Testing the largest local energy for a cosh-type well on the line

(a) A particle on the line has H = −d²/dx² + V with V = (1/4) cosh⁴x − 36 sech²x (ħ²/2m = 1). E₀ is its lowest energy. The ground state has no node, so work among even states. Put y = sech²x ∈ (0, 1], so that y′ = −2y tanh x, tanh²x = 1 − y and V = 1/(4y²) − 36y. Let φ > 0 have −φ′/φ = W, where W = (1 − 4/y) tanh x. Prove or refute the claim E₀ ≤ sup Hφ/φ.
(b) As in (a), with V = 2 cosh⁴x − 36 sech²x (which becomes 2/y² − 36y) and W = (1/2 − 4/y) tanh x.
(c) As in (a), with V = 4 cosh⁴x − 36 sech²x (which becomes 4/y² − 36y) and W = −(4/y) tanh x.

Bounds are rounded outwards (lower ones down, upper ones up). Gaps and percentages come from the rounded numbers as printed.

(a) The local energy is U = Hφ/φ = V + W′ − W². Here
  W′ = −8/y + 4 + y and W² = 16/y² − 24/y + 9 − y
  U = −63/(4y²) + 16/y − 5 − 34y
  y²(−147/4 − U) = 63/4 − 16y − 127y²/4 + 34y³ = 34y(y − 5/6)² + (299/12)(y − 31/39)² + 5/702 ≥ 0
so sup U ≤ −147/4 = −36.75. That would bound E₀ if φ were a trial state, but it is not normalizable.

The other half of Barta's inequality, E₀ ≥ inf U, holds for any other W too, and needs no decay. With W = a tanh x, U = 1/(4y²) − a² + (a² + a − 36)y, and inf U is largest near a = 5.57. For W = (28/5) tanh x,
  W′ = 28y/5 and W² = 784/25 − 784y/25
  U = 1/(4y²) − 784/25 + 24y/25
  y²(U + 15101/500) = 1/4 − 579y²/500 + 24y³/25 = (y − 4/5)²(801/2500 + 24y/25) + (36/625)(y − 53/60)² ≥ 0
so E₀ ≥ −15101/500 = −30.202. That exceeds −147/4, so the claim is false.

Upper bound. The state ψ = (sech x)^a has ⟨yⁿ⁺¹⟩/⟨yⁿ⟩ = 2(a + n)/(2a + 2n + 1), and kinetic energy a²/(2a + 1). So ⟨H⟩ = a²/(2a + 1) + (2a − 1)(2a − 3)/(16(a − 1)(a − 2)) − 72a/(2a + 1), which has a minimum near a = 5.63, and a = 6 gives E₀ ≤ 36/13 + 99/320 − 432/13 < −30.152.

So −30.202 ≤ E₀ ≤ −30.152, a gap of 0.89% of the zero-point energy (5.59). Numerically (uncertified) E₀ ≈ −30.1633. On the same scale the lower bound misses it by 0.69%, and the upper by 0.20%.

(b) Here
  W′ = −8/y + 4 + y/2 and W² = 16/y² − 20/y + 17/4 − y/4
  U = −14/y² + 12/y − 1/4 − 141y/4
  y²(−141/4 − U) = 14 − 12y − 35y² + 141y³/4 = (y − 4/5)²(313/15 + 141y/4) + (8/15)(y − 11/10)² ≥ 0
so sup U ≤ −141/4 = −35.25. That would bound E₀ if φ were a trial state, but it is not normalizable.

With W = a tanh x, U = 2/y² − a² + (a² + a − 36)y, and inf U is largest near a = 5.93. For W = 6 tanh x,
  W′ = 6y and W² = 36 − 36y
  U = 2/y² − 36 + 6y
  y²(U + 563/20) = 2 − 157y²/20 + 6y³ = (y − 7/8)²(499/192 + 6y) + (49/960)(y − 25/56)² ≥ 0
so E₀ ≥ −563/20 = −28.15. That exceeds −141/4, so the claim is false.

Upper bound. The state ψ = (sech x)^a has ⟨yⁿ⁺¹⟩/⟨yⁿ⟩ = 2(a + n)/(2a + 2n + 1), and kinetic energy a²/(2a + 1). So ⟨H⟩ = a²/(2a + 1) + (2a − 1)(2a − 3)/(2(a − 1)(a − 2)) − 72a/(2a + 1), which has a minimum near a = 6.24, and a = 6 gives E₀ ≤ 36/13 + 99/40 − 432/13 = −14553/520 < −27.986.

So −28.150 ≤ E₀ ≤ −27.986, a gap of 2.7% of the zero-point energy (6.00). Numerically (uncertified) E₀ ≈ −27.9965. On the same scale the lower bound misses it by 2.6%, and the upper by 0.18%.

(c) Here
  W′ = 4 − 8/y and W² = 16/y² − 16/y
  U = −12/y² + 8/y + 4 − 36y
  y²(−67/2 − U) = 12 − 8y − 75y²/2 + 36y³ = (y − 4/5)²(103/10 + 36y) + (49/5)(y − 26/35)² ≥ 0
so sup U ≤ −67/2 = −33.5. That would bound E₀ if φ were a trial state, but it is not normalizable.

With W = a tanh x, U = 4/y² − a² + (a² + a − 36)y, and inf U is largest near a = 6.31. For W = (19/3) tanh x,
  W′ = 19y/3 and W² = 361/9 − 361y/9
  U = 4/y² − 361/9 + 94y/9
  y²(U + 155/6) = 4 − 257y²/18 + 94y³/9 = (y − 9/10)²(407/90 + 94y/9) + (337/1000 − 8y/25) ≥ 0
so E₀ ≥ −155/6 > −25.834. That exceeds −67/2, so the claim is false.

Upper bound. The state ψ = (sech x)^a has ⟨yⁿ⁺¹⟩/⟨yⁿ⟩ = 2(a + n)/(2a + 2n + 1), and kinetic energy a²/(2a + 1). So ⟨H⟩ = a²/(2a + 1) + (2a − 1)(2a − 3)/((a − 1)(a − 2)) − 72a/(2a + 1), which has a minimum near a = 6.80, and a = 7 gives E₀ ≤ 49/15 + 143/30 − 168/5 = −767/30 < −25.566.

So −25.834 ≤ E₀ ≤ −25.566, a gap of 4.2% of the zero-point energy (6.42). Numerically (uncertified) E₀ ≈ −25.5793. On the same scale the lower bound misses it by 4.0%, and the upper by 0.21%.